Blume–Emery–Griffiths model on the cubic lattice of linked octahedra, with J₁, J₂, K₁ and D

The infinite cubic lattice of linked octahedra consists of the integer points (x, y, z) with exactly two coordinates divisible by 3, with metric R² = x² + y² + z². Each site has a spin S = 0 or ±1, and H = Σ J SᵢSⱼ + Σ K Sᵢ²Sⱼ² + Σ D Sᵢ², counting each pair once, with couplings labelled by symmetry class.

class | R² | example | pairs per site
1 | 1 | (1,0,0) to (2,0,0) | 1/2
2 | 2 | (1,0,0) to (0,1,0) | 2

Bound the ground-state energy per site, E₀, for (J₁, J₂, K₁, D) = (3, 2, −2, 3), (3, 1, −1, 1) and (6, −2, 2, 1).

With spatial averages Q = ⟨S²⟩, C = ⟨SᵢSⱼ⟩ and X = ⟨Sᵢ²Sⱼ²⟩, the energy per site is E = (1/2)J₁C₁ + 2J₂C₂ + (1/2)K₁X₁ + DQ. An inequality that holds in every state of a small cluster can be averaged over all the cluster's symmetry images. That makes it a linear constraint on these moments in any configuration, periodic or not. Below, a, b, c, … are the values on a cluster's sites, in order, and brackets give the classes of their pairs. Each step adds a constraint that the last optimum violates, and minimizes E again. The steps were picked from a wider search, with the final certificate known.

For (3, 2, −2, 3), E = 3Q + (3/2)C₁ + 4C₂ − X₁. Term by term, E ≥ −13/2 at the moments (Q, C₁, C₂, X₁) = (0, −1, −1, 1).
On the pair a (1,0,0), b (0,1,0) [in class 2], a² + b² + 2ab ≥ 0 in all 3² states, so L₁ = Q + C₂ ≥ 0. It was −1 at the last optimum; now linear programming gives E ≥ −7/2 at (1, −1, −1, 1).
On the equilateral triangle a (1,0,0), b (0,1,0), c (0,0,1) [all pairs in class 2], a² + b² + c² + 2ab + 2ac + 2bc ≥ 0 in all 3³ states, so L₂ = Q + 2C₂ ≥ 0. It was −1; now E ≥ −5/2 at (0, −1, 0, 1).
On (1,0,0), (2,0,0) [in class 1], a² + b² − 2a²b² ≥ 0 in all 3² states, so L₃ = Q − X₁ ≥ 0. It was −1; now E ≥ −3/2 at (0, −1, 0, 0).
On the sites of L₃, ab + a²b² ≥ 0 in all 3² states, so L₄ = C₁ + X₁ ≥ 0. It was −1, but (1, −1, −1/2, 1) still reaches −3/2.
On the sites of L₂, ab + ac + bc ≥ −1 in all 3³ states, so L₅ = 1 + 3C₂ ≥ 0. It was −1/2; now E ≥ −1 at (2/3, −2/3, −1/3, 2/3).
The certificate is E + 1 = (1/2)L₂ + (5/2)L₃ + (3/2)L₄ + L₅, in which no term is negative. From above, a search of periodic cells suggests S = −1 at (0,0,−1), (2,0,0), (0,0,1), (1,0,3); S = +1 at (−1,0,0), (1,0,0), (0,0,2), (0,0,4); otherwise S = 0, with periods (3,3,0), (3,0,3), (0,3,3) (12-site cell). Per cell SᵢSⱼ sums to −4 over 6 and −8 over 24 pairs, which matches the optimum, so E₀ = −1.
Relative to the ordering energy (a uniformly random configuration’s energy minus this one’s), 14/9 + 1 = 23/9, the gap went 215%, 98%, 59%, 20%, 20%, 0, and dropping one constraint reopens it to 6.5% (L₂), 59% (L₃), 20% (L₄) or 20% (L₅). For general couplings the multipliers are (K₁ + 2D − J₁)/2 on L₂, (J₁ − K₁)/2 on L₃, J₁/2 on L₄ and (J₁ + 2J₂ − K₁ − 2D)/3 on L₅. Varying D alone, the proof holds for 5/2 ≤ D ≤ 9/2. Below 5/2 the structure is beaten by S = −1 at (0,0,−1), (1,0,0), (0,2,0), (0,0,1), (1,0,3), (0,1,3); otherwise S = +1, with periods (3,3,0), (3,0,3), (0,3,3) (12-site cell), with moments (1, −1, −1/3, 1). Above 9/2 it is beaten by S = 0 everywhere, with moments (0, 0, 0, 0).

For (3, 1, −1, 1), E = Q + (3/2)C₁ + 2C₂ − (1/2)X₁. With L₁ to L₅, E ≥ −5/3 at (1, −1, −1/3, 1).
The certificate is E + 5/3 = L₃ + (1/2)L₄ + (2/3)L₅ + (1 + C₁). Take S = −1 at (0,0,−1), (1,0,0), (0,2,0), (0,0,1), (1,0,3), (0,1,3); otherwise S = +1, with periods (3,3,0), (3,0,3), (0,3,3) (12-site cell). Per cell SᵢSⱼ sums to −6 over 6 and −8 over 24 pairs, which matches the optimum, so E₀ = −5/3.
Relative to the ordering energy, 4/9 + 5/3 = 19/9, dropping one constraint reopens the gap to 16% (L₃), 7.9% (L₄) or 16% (L₅). As X₁ = 1 + L₄ − (1 + C₁), and X₁ ≤ 1 always, any configuration within ε of E₀ has 1 − ε ≤ X₁ ≤ 1.

For (6, −2, 2, 1), E = Q + 3C₁ − 4C₂ + X₁. With L₁ to L₅, E ≥ −5 at (1, −1, 1, 1).
The certificate is E + 5 = L₃ + 2L₄ + (1 + C₁) + 4(1 − C₂). Take S = −1 where x + y + z ≡ 0 mod 2; otherwise S = +1 (12-site cell). Per cell SᵢSⱼ sums to −6 over 6 and 24 over 24 pairs, which matches the optimum, so E₀ = −5.
Relative to the ordering energy, 10/9 + 5 = 55/9, dropping one constraint reopens the gap to 16% (L₃) or 33% (L₄). For general couplings the multipliers are D on L₃, (K₁ + 2D)/2 on L₄, (J₁ − K₁ − 2D)/2 on (1 + C₁) and −2J₂ on (1 − C₂). Varying K₁ alone, the proof holds for −2 ≤ K₁ ≤ 4.

The searches whose results were kept took 0.2 s.